The lowest D level of three bosons on a centre of charge 6: Temple's bound with correlated Gaussians

Three identical spinless bosons of unit mass and charge −1 move around a fixed charge Z = 6. In the continuum and in atomic units, H = Σᵢ(pᵢ²/2 − 6/rᵢ) + Σᵢ<ⱼ 1/rᵢⱼ. The sector D has L = 2 and even parity, with multiplets at E₁ ≤ E₂ ≤ …. Enclose E₁.

Bounds and ranges are rounded outwards (lower ends down, upper ends up), with c, η and U − E₁ rounded up, and ρ − U and ρ − E₁ down. The tables' gaps and shares come from the printed numbers.

Without repulsion D begins with 1s²3d at −38; 1s²4d at −37.125. With hydrogenic orbitals of charge ζ, the repulsion in 1s²3d D is, in Slater integrals, F⁰(1s,1s) + 2F⁰(1s,3d) + 2G²(1s,3d)/5 = (5/8 + 1819/8192 + 81/163840)ζ ≤ 0.8476ζ. So E₁ ≤ (19/18)(ζ² − 12ζ) + 0.8476ζ, or −33.084 at ζ = 5.60. Temple's inequality needs a proved ρ ≤ E₂ above the trial energy U, and −37.125 falls 4.0 short of this one. Bazley's inequality 1/r₁₂ ≥ P(P r₁₂ P)⁻¹P gives solvable Hamiltonians below H, where P projects on pairs from a set of hydrogenic and compact Slater-type orbitals. All omitted orbitals of each l are lowered to the first of them (marked ≥) and feel no repulsion, so the lowest state that uses one is infinitely degenerate, and caps every bound.
orbitals | states | cap (core + omitted orbitals) | E₁ ≥ | E₂ ≥
no repulsion | – | – | −38 | −37.125
1s, 3d–4d | 13 | S + ≥5d at −33.978 | −34.162 | −33.978
1s, 3d–4d + 2 compact | 26 | S + ≥5d at −33.428 | −33.612 | −33.428
1s, 3d–6d + 2 compact | 102 | S + ≥7d at −33.076 | −33.612 | −33.215
1s, 3d–6d + 5 compact | 234 | S + ≥7d at −32.902 | −33.438 | −33.042
1s, 3d–6d + 14 compact | 1176 | S + ≥7d at −32.833 | −33.366 | −32.971
1s, 3d–7d + 25 compact | 5254 | S + ≥8d at −32.729 | −33.344 | −32.951
We take ρ = −32.951.

Let ψ be a normalized sum of Gaussians exp(−Σ aᵢⱼ rᵢ·rⱼ) times (uₓ + iu_y)(vₓ + iv_y), with u and v linear in the rᵢ, projected on D. Put U = ⟨H⟩, R = (H − U)ψ and σ = ‖R‖. No spectrum lies between E₁ and ρ, so ⟨(H − E₁)(H − ρ)⟩ ≥ 0, which is Temple's E₁ ≥ U − σ²/(ρ − U). Gaussians lack cusps, so it can pay to discount R at high momenta. Inserting a weight 1/(H + c) > 0 replaces σ² by (ρ + c)⟨R,(H + c)⁻¹R⟩. Split H into kinetic and potential energy, T + V. In this sector H ≥ −33.344, so a dilation gives 0.9T + V ≥ −33.344/0.9. Hence H + c ≥ 0.1(T + 4) for c = 37.45 ≥ 0.1 × 4 + 33.344/0.9. As (ρ + c)/0.1 ≤ 45.0, the weighted bound is E₁ ≥ U − 45.0η/(ρ − U), for any η ≥ ⟨R,(T + 4)⁻¹R⟩. In ball arithmetic, with gaps relative to a binding energy of about 0.889:
Gaussians | U | ρ − U | σ² | Temple | η | weighted | its gap | seconds
1 | −30.00 | not positive | 719 | no bound | 3.53 | no bound | – | 0.05
5 | −33.170 | 0.219 | 312 | −1458 | 0.0809 | −49.8 | 1900% | 0.4
20 | −33.2863 | 0.335 | 116 | −380 | 0.00831 | −34.41 | 126% | 1.8
60 | −33.29509 | 0.344 | 29.6 | −119.4 | 3.02×10⁻⁴ | −33.3346 | 4.4% | 6.7
150 | −33.295375 | 0.344 | 6.22 | −51.4 | 1.16×10⁻⁵ | −33.29690 | 0.17% | 27
350 | −33.2953837 | 0.344 | 1.51 | −37.69 | 2.38×10⁻⁶ | −33.295696 | 0.035% | 81

To get η, use 1/(T + 4) ≤ 2.61 Σ t·exp(−tT) over t = 0.1, 0.01, …. For three of the bases, here is ⟨R,exp(−tT)R⟩ with its rounded share of the sum. At all smaller t it's replaced by σ².
t | five Gaussians | 60 Gaussians | 350 Gaussians
0.1 | 0.0458 (15%) | 1.07×10⁻⁴ (9.3%) | 5.28×10⁻⁷ (5.8%)
0.01 | 0.782 (25%) | 0.00263 (23%) | 2.73×10⁻⁵ (30%)
0.001 | 8.40 (27%) | 0.0307 (27%) | 3.44×10⁻⁴ (38%)
10⁻⁴ | 77.4 (25%) | 0.244 (21%) | 0.00156 (17%)
10⁻⁵ | 208 (6.7%) | 1.38 (12%) | 0.00480 (5.3%)
10⁻⁶ | – | 6.39 (5.5%) | 0.0148 (1.6%)
10⁻⁷ | – | – | 0.0461 (0.51%)
the rest | 312 (1.1%) | 29.6 (2.8%) | 1.51 (1.8%)

The last bound loses 45.0 × 2.38×10⁻⁶/0.344 = 3.11×10⁻⁴, where Temple's loses 1.51/0.344 = 4.39. Down the ladder the residual's effective kinetic energy σ²/η runs 200, 3900, 14000, 98000, 540000, 630000, against ⟨T⟩ ≈ 33.3. The earlier U lie 0.93, 1.5, 1.1, 0.97 and 0.75 times their η above the last U, whereas the bound has to allow for an error of 131η. The weighted bound first beats the comparison's −33.344 at 60 Gaussians. With ρ = −37.125, −33.978 or −33.428 there would be no bound. Choosing the share of T and c afresh, the last gap would be 0.14% with ρ = −33.215, 0.047% with ρ = −33.042, 0.037% with ρ = −32.971 and 0.031% if ρ reached −32.906, a separate upper bound on E₂.

Thus −33.295696 ≤ E₁ ≤ −33.2953837, with the lower bound from the weighted column at 350 Gaussians. The D continuum starts at the lowest S level of two bosons, which a separate calculation puts in [−32.40626, −32.40624]. So E₁ is bound by 0.88912 to 0.88946. By Eckart, at most (U − E₁)/(ρ − E₁) ≤ 3.13×10⁻⁴/0.344 ≤ 9.1×10⁻⁴ of ψ's weight is in other levels. Uncertified, ψ has ⟨rᵢ⟩ = 1.053, ⟨rᵢⱼ⟩ = 1.891, ⟨1/rᵢ⟩ = 3.9399 and ⟨1/rᵢⱼ⟩ = 1.442, so ⟨V⟩ = −18 × 3.9399 + 3 × 1.442 ≈ −66.59.

The same method at other charges:
Z | ρ without repulsion | ρ with Bazley's | Gaussians | U | η | weighted
4 | −16.5 | −13.8044 | 350 | −13.8779475 | 1.38×10⁻⁶ | −13.878333
10 | −103.125 | −96.01 | 350 | −97.4621832 | 6.25×10⁻⁶ | −97.462895
18 | −334.125 | −321.11 | 350 | −327.127398 | 1.31×10⁻⁵ | −327.12842